Vibrational levels v = 0 to 3 of ¹¹B¹³C

The ⁴Σ⁻ state of ¹¹B¹³C, not rotating and with electron spin ignored, is modelled in cm⁻¹ on the whole line by

H = −11.31 d²/dx² + V, V = 30230y² + 600y³ + 500y⁴ − 600y⁵, y = 1 − e⁻ˣ < 1.

Here x = 2(r − 1.483) for a bond length r in Å, and the reduced mass 5.9618 u gives the kinetic coefficient K = 11.31. V was fitted to B3LYP/def2-TZVPP energies from 1.25 to 1.94 Å (rms error 10 cm⁻¹ about its unrounded minimum) and made to keep a single well outside that range; the rounded numbers define H.

Enclose the eigenvalues E₀ < … < E₃. Could a single Morse curve have these 4 levels? All claims are about this model, not about experiment.

Bounds, including derived ones and any figure marked "at least", are rounded outwards (lower ones down, upper ones up). Unless stated otherwise, widths and differences come from the printed numbers.

A lower bound on E₃ from a trial function needs one on E₄ first. The Morse curve M = 30300(y + 0.001)² − 13 lies under V, since V − M ≈ 12.97 − 60.6y − 70y² + 600y³ + 500y⁴ − 600y⁵ is never negative for y ≤ 1 (Sturm's theorem). Its levels, 1171.971(v + ½) − 11.31(v + ½)² − 13, are lower bounds by the min–max principle: E₀ ≥ 570.1, E₁ ≥ 1719.5, E₂ ≥ 2846.2, E₃ ≥ 3950.3 and E₄ ≥ 5031.8.

As trial functions take φ_v = exp(−(51.306 − v)x − 51.77e⁻ˣ) L_v^(102.612 − 2v)(103.54e⁻ˣ), with L a Laguerre polynomial. They are the eigenfunctions of a Morse curve close to 30312(y + 0.000695)², and their mean energies ε and variances σ² are rational. Kato's inequalities, ε − σ²/(β − ε) ≤ E_v ≤ ε + σ²/(ε − α) for E_(v−1) ≤ α < ε < β ≤ E_(v+1), pass each level's best bound so far to its neighbour. Going down, the first step is 3961.46121 − 31.320/(5031.8 − 3961.46121) for E₃. Going up from E₀ ≤ 582.0978, the first step is 1730.09516 + 15.196/1147.99736 for E₁.

v | ε | σ² | lower | upper
0 | 582.09775 | 8.718 | 582.0901 | 582.0978
1 | 1730.09516 | 15.196 | 1730.0816 | 1730.1084
2 | 2856.57677 | 14.447 | 2856.5636 | 2856.5896
3 | 3961.46121 | 31.320 | 3961.4319 | 3961.4896

Lehmann's method uses all functions at once: if (H − λ)(H − 5031.8) is negative on a j-dimensional space, at least j levels lie between λ and 5031.8, and as at most 4 lie below that, E_(4−j) > λ. Take exp(−(48.306 + k)x − 51.77e⁻ˣ) for k = 0, …, N − 1, which span φ₀ to φ₃ at N = 4. With Ritz values from above, the widths, in parts per million of the fundamental (1148 cm⁻¹), are as follows. The first row is the table above, and the others are taken before rounding. Only the first row's time includes optimizing the exponents.

functions | E₀ | E₁ | E₂ | E₃ | time
one each | 6.7 | 23 | 23 | 50 | 500 ms
N = 4 | 0.058 | 1.5 | 4.7 | 24 | 7 ms
N = 8 | <0.001 | <0.001 | <0.001 | 0.055 | 10 ms
N = 12 | <0.001 | <0.001 | <0.001 | <0.001 | 10 ms

Combining the same 4 functions divides the width by 120 for E₀, and by 2.1 for E₃. For v = 1, ε is provably below E_v (by 0.0019), so the mean alone would have been a false upper bound. The best of these enclosures for ¹¹B¹³C, rounded outwards, are:

v | E_v | E_v − 2E_(v−1) + E_(v−2)
0 | [582.0912, 582.0913] | –
1 | [1730.0971, 1730.0972] | –
2 | [2856.5753, 2856.5754] | [−21.5279, −21.5275]
3 | [3961.4463, 3961.4464] | [−21.6074, −21.6070]

A Morse spectrum has equal second differences, so these levels are not one. Extrapolating it from the lowest three gives 3E₂ − 3E₁ + E₀ for v = 3. That lies in [3961.5255, 3961.5262], and is too high by at least 0.079 cm⁻¹.

Gaps and ratios use the printed bounds unless stated. Intermediate decimals and uncertified values are each rounded from full precision.